Cutting 1,4-diphenylbutadiene into fragments: lower bounds in the Hubbard model

The molecule is C₁₆H₁₄, with the SMILES C(C=Cc1ccccc1)=Cc1ccccc1. Its 16 carbons, numbered in that order, have one π orbital each, and the 17 bonds are 1–2–…–9, 10–11–…–16, 1–10, 4–9 and 11–16. The Hamiltonian is H = −t Σ hᵢⱼ + U Σ nᵢ↑nᵢ↓, where hᵢⱼ = Σσ (c†ᵢσ cⱼσ + h.c.) hops along a bond. Here t = 1 and U = 4, so energies are in units of t.

We bound E₀, the lowest energy of this finite lattice model with 16 π electrons, using interacting pieces of at most six atoms.

Bounds are rounded outwards (lower ones down, upper ones up), unless marked “about”. Gaps and percentages come from the printed numbers.

From above, the best determinant found, which breaks spin symmetry with |n↑ − n↓| up to 0.78, gives −7.933 and a matrix-product state of bond dimension 200 gives E₀ ≤ −9.890, with a hopping energy of −17.0. For a lower bound, put xᵢ = nᵢ − 1 and qᵢ = xᵢ²/2. Since Σxᵢ = 0, the on-site terms equal 4Σqᵢ. If H is cut into pieces, E₀ is at least the sum of their lowest eigenvalues, each taken over all electron numbers N and spins S (Anderson's bound).

Start with the hexagons with linking pieces. A linking piece is a bond that those rings miss, with its neighbours if that makes at most six. Each term is shared equally among those of the seven pieces that contain it. Like pieces share a row.

piece | how many | N, S | energy ≥
−(1/3)(h₁₂ + h₂₃) − (1/2)h₃₄ + q₁ + q₂ + (4/3)(q₃ + q₄) | 2 | 4, 0 | −0.962
−(1/3)(h₁₂ + h₁,₁₀ + h₂₃) + q₁ + q₂ + (4/3)(q₃ + q₁₀) | 1 | 4, 0 | −0.722
−(1/3)h₁,₁₀ − (1/2)(h₁₀,₁₁ + h₁₁,₁₂ + h₁₁,₁₆) + q₁ + (4/3)(q₁₀ + q₁₁) + 2(q₁₂ + q₁₆) | 2 | 5, 1/2 | −1.188
−(1/2)(h₄₅ + h₄₉) − (h₅₆ + h₆₇ + h₇₈ + h₈₉) + (4/3)q₄ + 2(q₅ + q₉) + 4(q₆ + q₇ + q₈) | 2 | 6, 0 | −3.414

So E₀ ≥ −2×0.962 − 0.722 − 2×1.188 − 2×3.414 = −11.850. The pieces' ground states disagree: ⟨h₁,₁₀⟩ is 0.59 in {1, 2, 10, 11} but 1.36 in {1, 2, 3, 10} (the symmetry-averaged trial state has 1.22), and ⟨q₅⟩ is 0.063 in {2, 3, 4, 5, 9} but 0.140 in {4, 5, 6, 7, 8, 9} (the trial state has 0.111). Moving a little of a term to the piece where it contributes the higher energy raises the sum.

The next table tunes the shares, then adds a free-electron piece that spans the whole graph (its minimum is −Σ|one-electron levels|), and then lets overlapping pieces trade terms Sᵢ·Sⱼ, xᵢxⱼ and longer hops that cancel in the sum.

pieces | how many | atoms in each | equal | tuned | free piece | trades | gap/hopping energy | seconds
bonds | 17 | 2 | −21.60 | −21.58 | −17.44 | −17.44 | 44% | 0.8
stars (an atom and its neighbours) | 16 | 3–4 | −13.47 | −11.96 | −11.96 | −11.77 | 11% | 1.9
connected triples | 20 | 3 | −14.07 | −12.74 | −12.69 | −12.68 | 16% | 2.3
hexagons with linking pieces | 7 | 4–6 | −11.85 | −10.76 | −10.76 | −10.55 | 3.9% | 6.1
connected sets of four | 25 | 4 | −13.87 | −11.40 | −11.40 | −10.96 | 6.3% | 6.5
bonds with all their neighbours | 17 | 4–5 | −13.18 | −11.26 | −11.26 | −10.86 | 5.7% | 5.2

For the hexagons with linking pieces, the three steps remove 56%, 0% and 11% of the equal shares' gap. Without the free piece, the tuned bonds do worse than simply dropping U, which gives about −21.40.

Here is a whole certificate on the hexagons with linking pieces, with the shares from the column “trades” rounded. Copies are images under the symmetries of H. A piece's slack is its mean in the symmetry-averaged trial state less its bound.

piece | copies | N, S | energy ≥ | slack
−0.3h₁₂ − 0.06h₁₄ − 0.44h₂₃ − 0.32h₃₄ − 0.02q₁ + 2.05q₂ + 2.01q₃ + 0.05q₄ − 0.12x₁x₂ + 0.29x₂x₃ − 0.19x₂x₄ − 0.34x₃x₄ + 0.06S₁·S₂ + 0.05S₁·S₃ + 0.18S₂·S₃ + 0.02S₂·S₄ − 0.19S₃·S₄ | 2 | 4, 0 | −0.660 | 0.026
−0.37h₁₂ − 0.23(h₁,₁₀ + h₂₃) − 0.06h₃,₁₀ + 1.78(q₁ + q₂) − 0.04(q₃ + q₁₀) + 0.24x₁x₂ − 0.11(x₁x₁₀ + x₂x₃) − 0.12S₁·S₂ − 0.05(S₁·S₃ + S₂·S₁₀) − 0.06(S₁·S₁₀ + S₂·S₃) | 1 | 3, 1/2 or 5, 1/2 | −0.418 | 0.030
−0.29h₁,₁₀ − 0.03(h₁,₁₂ + h₁,₁₆) − 0.64h₁₀,₁₁ − 0.52(h₁₁,₁₂ + h₁₁,₁₆) + 0.19q₁ + 2.03q₁₀ + 3.55q₁₁ + 0.32(q₁₂ + q₁₆) − 0.18x₁x₁₀ + 0.19x₁x₁₁ + 0.34x₁₀x₁₁ + 0.12(x₁₁x₁₂ + x₁₁x₁₆) − 0.16x₁₂x₁₆ − 0.12S₁·S₁₀ − 0.02S₁·S₁₁ + 0.19S₁₀·S₁₁ + 0.4(S₁₁·S₁₂ + S₁₁·S₁₆) + 0.42S₁₂·S₁₆ | 2 | 5, 1/2 | −1.355 | 0.130
−0.45(h₄₅ + h₄₉) − 0.99(h₅₆ + h₈₉) + 0.01(h₅₈ + h₆₉) − (h₆₇ + h₇₈) + 0.4q₄ + 3.68(q₅ + q₉) + 4(q₆ + q₇ + q₈) − 0.12(x₄x₅ + x₄x₉) + 0.16x₅x₉ − 0.4(S₄·S₅ + S₄·S₉) − 0.42S₅·S₉ | 2 | 6, 0 | −2.781 | 0.076
−0.03(h₁₂ + h₄₅ + h₄₉ + h₁₁,₁₂ + h₁₁,₁₆) + 0.06(h₁₄ + h₂,₁₁ + h₃,₁₀) − 0.04(h₁,₁₀ + h₂₃ + h₃₄ + h₁₀,₁₁) + 0.03(h₁,₁₂ + h₁,₁₆ + h₂₅ + h₂₉) − 0.01(h₅₆ + h₅₈ + h₆₉ + h₈₉ + h₁₂,₁₃ + h₁₂,₁₅ + h₁₃,₁₆ + h₁₅,₁₆) | 1 | free | −0.546 | 0.171

So E₀ ≥ −2×0.660 − 0.418 − 2×1.355 − 2×2.781 − 0.546 = −10.556. The slacks of all copies add up to 0.665, which is this certificate's gap up to rounding, and 39% of that lies in the piece on {1, 10, 11, 12, 16} and its image. The best entry in the table of all the cuts gives −10.55 ≤ E₀ ≤ −9.890.